Ground-state conditions on ⟨Z⟩ for the spin-1/2 XYZ model in a field on the martini lattice with centred triangles, J = (1, 1, 1), η = 0.5, Δ = −0.3, h = 1

Spins 1/2 with Pauli matrices X, Y, Z sit on the infinite martini lattice with centred triangles. Its 2D cell has five sites (A1 to A3, B, C), and B(0,−1) is B shifted by (0,−1) cells. Each cell's nine bonds form three symmetry classes:
class 1, J₁ = 1: A1–A2, A1–A3, A2–A3 (making triangles)
class 2, J₂ = 1: A1–B(0,−1), A2–B, A3–B(−1,0) (making three-arm stars)
class 3, J₃ = 1: A1–C, A2–C, A3–C (spokes, making three-arm stars)
H = Σ J (XᵢXⱼ + η YᵢYⱼ + Δ ZᵢZⱼ) − h Σ Zᵢ counts each bond once, with η = 0.5, Δ = −0.3 and h = 1. Bound m(C), the mean of ⟨Z⟩ over the C sites, from both sides, for every periodic state that has the least energy per site, e.

Bounds and ranges are rounded outwards (lower ends down, upper ends up). Widths and percentages come from the printed numbers.

Let x₁, x₂, x₃ be the means of ⟨XX⟩ over each class, y₁, y₂, y₃ those of ⟨YY⟩ over each class, z₁, z₂, z₃ those of ⟨ZZ⟩ over each class and m(A), m(B), m(C) those of ⟨Z⟩ over each letter's sites. Then e = 0.6 x₁ + 0.6 x₂ + 0.6 x₃ + 0.3 y₁ + 0.3 y₂ + 0.3 y₃ − 0.18 z₁ − 0.18 z₂ − 0.18 z₃ − 0.6 m(A) − 0.2 m(B) − 0.2 m(C). A ground state is stationary, ⟨[H, O]⟩ = 0 for any local O. It is also stable, ⟨P†[H, P]⟩ ≥ 0, as no local operator P can lower its energy (Bratteli–Kishimoto–Robinson). Both conditions are linear in the state, so they survive averaging over symmetries.

Call C site 0 and its neighbours A1, A2, A3 sites 1 to 3. Then
  [H, X₀]/2i = −Y₀ − 0.3 Y₀Z₁ − 0.3 Y₀Z₂ − 0.3 Y₀Z₃ − 0.5 Z₀Y₁ − 0.5 Z₀Y₂ − 0.5 Z₀Y₃
  [H, Y₀]/2i = X₀ + 0.3 X₀Z₁ + 0.3 X₀Z₂ + 0.3 X₀Z₃ + Z₀X₁ + Z₀X₂ + Z₀X₃
For P = aX₀ + ibY₀, stability reads a²(m(C) + 0.9 z₃ − 1.5 y₃) + 2ab(−1 − 0.9 m(A)) + b²(m(C) + 0.9 z₃ − 3x₃) ≥ 0 for all real a and b. In particular a = ±b gives 2m(C) + 1.8 z₃ − 1.5 y₃ − 3x₃ − 2 − 1.8 m(A) ≥ 0 and 2m(C) + 1.8 z₃ − 1.5 y₃ − 3x₃ + 2 + 1.8 m(A) ≥ 0.
Stationarity of Y₀X₁, with equivalent strings merged and B(0,−1) as site 4, is
  m(C) − 0.5 m(A) + x₃ − y₃ + 0.6 ⟨X₀X₁Z₂⟩ − 1.6 ⟨Y₀Y₁Z₂⟩ − 0.3 ⟨Y₀Y₁Z₄⟩ − 0.5 ⟨Y₀Z₁Y₄⟩ + 2⟨Z₀X₁X₂⟩ = 0.

Any state bounds e from above. These repeat a unit along the given cell vectors, perhaps with commuting or disjoint gates on top, so that interval arithmetic can evaluate them on the infinite lattice.
optimized unit | repeated by | e ≤
15 unentangled spins | (1,1) (1,−2) | −1.5481
five spins with 9 commuting gates exp(−iθSᶻSᶻ), one a bond, in local axes | (1,0) (0,1) | −1.5832
one 15-site cluster | (1,1) (1,−2) | −1.5794
one 16-site and one 4-site cluster joined by one 4-site and two 3-site gates | (2,0) (0,2) | −1.5912

The matrix ⟨P†Q⟩ over any list of operators is positive semidefinite in every state. A ground state averaged over symmetries keeps its energy, so entries can be equated under translations and 6 point operations, and many vanish or coincide by spin symmetries and time reversal. Optimizing over the remaining entries, or moments, is a semidefinite program, whose dual certificate is verified in interval arithmetic. Lists are centred on A1, B and C, with 1 included, and reach is the sum of an operator's sites' distances from the centre, in bonds. This positivity uses X, Y, Z to reach 3 (57+57+39); H's own bond strings to reach 3 (33+36+27); other Pauli strings on bonds to reach 2 (42+18+36); products of spins two steps apart to reach 2 (63+108+27). Stability uses X, Y, Z to reach 2 (27+39+21); bond strings to reach 1 (36+27+27). The equations come from those short products O of two listed operators whose commutator needs no new moment. Each row minimizes and maximizes m(C), and also e where no trial energy is assumed.
row | constraints | moments | equations | m(C) | width, of the possible 2 | e | seconds for m(C)
1 | positivity, and e at most the unentangled state's | 1151 | 0 | 0.761 to 1.000 | 12% | ≥ −1.5971 | 2
2 | positivity, and e at most the best trial state's | 1151 | 0 | 0.944 to 1.000 | 2.8% | ≥ −1.5971 | 2
3 | positivity and stationarity, with no trial state | 1151 | 37 | −0.996 to 0.992 | 99% | −1.5970 to 2.0257 | 2
4 | row 3, and stability for P on one site | 1151 | 37 | −0.435 to 0.992 | 71% | −1.5970 to 0.0058 | 3
5 | row 3, and stability for sums of one-site operators | 1209 | 49 | 0.905 to 0.991 | 4.3% | −1.5970 to −1.5209 | 4
6 | row 5, with bond strings in those sums | 1488 | 100 | 0.971 to 0.989 | 0.90% | −1.5970 to −1.5865 | 5
7 | row 6 without stationarity | 1488 | 0 | 0.967 to 0.992 | 1.3% | −1.5971 to −1.5844 | 5
8 | row 6, and e at most the best trial state's | 1488 | 100 | 0.973 to 0.989 | 0.80% | ≥ −1.5970 | 5
9 | row 8 with longer lists | 3465 | 330 | 0.981 to 0.988 | 0.35% | ≥ −1.5968 | 65

Row 9 takes H's own bond strings to reach 4 (33+63+27); other Pauli strings on bonds to reach 3 (66+72+54); three-spin products to reach 2 (162+81+81) for positivity and X, Y, Z to reach 3 (57+57+39); bond strings to reach 2 (63+27+54) for stability. The trial energy alone (row 2) leaves a window of 0.056, stability and stationarity alone (row 6) leave 0.018, and together (row 8) they leave 0.016. With no wavefunction at all, the conditions prove e ≤ −1.5865, which beats the unentangled state but not the best one.

The rows' certificates aren't printed. Row 9 gives the best lower bound on e, and a trial state the best upper one. So −1.5968 ≤ e ≤ −1.5912, which is 0.0431 to 0.0487 below the unentangled state's −1.5481. Diagonalizing 15 sites with periods (1,1) (1,−2) gives an uncertified −1.5976, which the lower bound rules out for the infinite lattice.
The result is 0.981 ≤ m(C) ≤ 0.988, from row 9. The unentangled state has 0.997, which is ruled out, and the best trial state has 0.986. Row 8 also bounds other symmetry-averaged means:
mean | proved range
x₁ | −0.111 to −0.073
x₂ | −0.283 to −0.205
x₃ | −0.088 to −0.069
XX on A1–A2(0,−1) (2 steps apart) | 0.092 to 0.181
XX on A1–B (2 steps apart) | 0.026 to 0.108
XX on A1–C(0,−1) (3 steps apart) | −0.058 to 0.001

At other fields, row 6 needs no trial state to give:
h | m(C) | e | width of e's range, relative to its lower end
0.25 | −0.506 to 0.956 | −1.0725 to −0.4992 | 53%
0.5 | 0.461 to 0.974 | −1.1769 to −0.9952 | 15%
0.75 | 0.883 to 0.987 | −1.3661 to −1.3265 | 2.9%
1.25 | 0.986 to 0.991 | −1.8376 to −1.8342 | 0.19%
1.5 | 0.990 to 0.992 | −2.0815 to −2.0801 | 0.067%
2 | 0.993 to 0.995 | −2.5738 to −2.5733 | 0.019%